An acceptor in a spherical valence band without spin–orbit coupling

The Luttinger parameters are γ₁ = 1 and γ₂ = γ₃ = −0.2. With spin-1 matrices J, in effective atomic units, H = 0.1p² + 0.6(p·J)² − 1/r. Enclose E, the second level with total angular momentum F = 3 and even parity, in the 3D continuum.

Bounds are rounded outwards (lower ones down, upper ones up), and each ε up to which W ≥ 0 is proved is rounded down. Gaps and percentages come from the printed numbers.

The bands' inverse masses are 1.4 and 0.2. The kinetic energy is ½p·Gp for a 9×9 matrix G, whose symmetric choice has eigenvalues −1, 0.8 (×5) and 2 (×3). The momenta commute, so 0.6iε_abc J_c can be added to G_ab for free, which makes them 0.2 (×6) and 2.6 (×3).

The kinetic energy is at least 0.1p², and the sector's second Coulomb level has n = 4, so E ≥ −1/(2·0.2·4²) ≥ −0.1563.

To prove E ≥ ε, show that H − ε has at most one negative eigenvalue. For a share t of the kinetic energy, write H − ε = [t(p² + λ²)/2 − 1/r] + W. The bracket is diagonal in the Sturmians, which are Coulomb functions with the common exponent λ and ⟨1/r⟩ = 1. Its entries are tλn − 1, with n = radial nodes + ℓ + 1, so only the first few are negative. W is a sum of squares ‖Xψ‖². Projecting each Xψ on a few Sturmians can only lower it, and leaves a finite matrix (Bazley–Fox).

Take t = 0.19, λ = 1.1 and ε = −0.115, so that W = ½p·(G − 0.19)p + 0.00005. Drop the last term, which is positive. Let c₁ to c₈ be ψ's coefficients on (nℓ) = 3d, 4d, 5d, 5g, 6d, 6g, 7d, 7g. The bracket is nonnegative on all others, and on these it gives
  −0.373c₁² − 0.164c₂² + 0.045c₃² + 0.045c₄² + 0.254c₅² + 0.254c₆² + 0.463c₇² + 0.463c₈².
Projected on n ≤ 6, the term in p·(G − t)p adds
  1.138(c₁ + 0.3844c₂ − 0.06381c₃ − 1.096c₄ − 0.1250c₅ − 0.4158c₆ − 0.06252c₇ − 0.1625c₈)²
  + 1.261(c₂ + 0.4017c₃ + 0.05715c₄ − 0.3253c₅ − 1.082c₆ − 0.1627c₇ − 0.4228c₈)²
  + 1.150(c₃ + 0.1423c₄ + 0.005017c₅ + 0.001106c₆ − 0.4049c₇ − 1.052c₈)²
  + 0.04656(c₄ + 0.2211c₆ − 0.04056c₈)²
  + 0.01411(c₅ + 0.2204c₆ + (2/3)c₇ + 0.5169c₈)²
  + 0.03679(c₆ + (√22/11)c₈)²
  + 0.005500(c₇)²
  + 0.02930(c₈)².
The sum has the diagonal 0.765, 1.27, 1.40, 1.49, 0.419, 1.97, 0.701, 2.03. Eliminating c₈ down to c₁ gives the pivots 2.03, 0.528, 1.74, 0.289, 1.37, 0.330, 0.026, −0.307. With only one negative pivot, E ≥ −0.115.

Now every square is projected on n ≤ N + 1. The upper bound is Rayleigh–Ritz's on n ≤ N, with its own λ, and both are checked in interval arithmetic.
N | functions | λ | t | lower | upper | gap/binding | seconds, given λ
4 | 2 | 1.1 | 0.185 | −0.1130 | −0.035 | 0.74 | 0.04
5 | 4 | 1 | 0.198 | −0.1101 | −0.043 | 0.63 | 0.04
7 | 8 | 1 | 0.198 | −0.10646 | −0.1050 | 0.014 | 0.04
9 | 12 | 1 | 0.198 | −0.106174 | −0.10599 | 0.0017 | 0.04
12 | 18 | 1 | 0.198 | −0.1061226 | −0.1061097 | 1.2e-4 | 0.04
16 | 26 | 1 | 0.198 | −0.1061157 | −0.10611392 | 1.7e-5 | 0.05
22 | 38 | 1.5 | 0.094 | −0.106114363 | −0.106114288 | 7.1e-7 | 0.05
The binding energy obeys 0.106114288 ≤ −E ≤ 0.106114363, and relative gaps use its lower end. The earlier lower bounds fall short of the best upper one by 47% (heaviest mass) and 8.4% (the worked projection).

At N = 16 and λ = 1, a small t leaves more Sturmians with tλn < 1, and a large t makes W ≥ 0 fail sooner:
t | 1/(tλ) | W ≥ 0 is proved up to ε = | lower
0.02 | 50.0 | −0.0100 | none found
0.05 | 20.0 | −0.0250 | none found
0.1 | 10.0 | −0.0500 | −0.106126
0.19 | 5.26 | −0.0950 | −0.1061163
0.198 | 5.05 | −0.0990 | −0.1061157

The best Ritz function's moments (uncertified) are ⟨1/r⟩ ≈ 0.212, ⟨r⟩ ≈ 6.18 and ⟨p²⟩ ≈ 1.02. The weights of ℓ = 2 and 4 are 0.5691 and 0.4309.

Other levels, bounded the same way:
sector | level | lower | upper | level − E ≥ | ≤
F = 1, even | 1 | −1.01231 | −1.01225 | −0.90620 | −0.90613
F = 2, odd | 1 | −0.33662 | −0.33661 | −0.23051 | −0.23049
F = 3, even | 1 | −0.17342 | −0.17341 | −0.06731 | −0.06729

Varying a factor on γ₂ and γ₃:
factor | binding at least | at most
0.3 | 0.03468 | 0.03469
0.6 | 0.04530 | 0.04531
0.9 | 0.07750 | 0.07751
1 | 0.10611 | 0.10612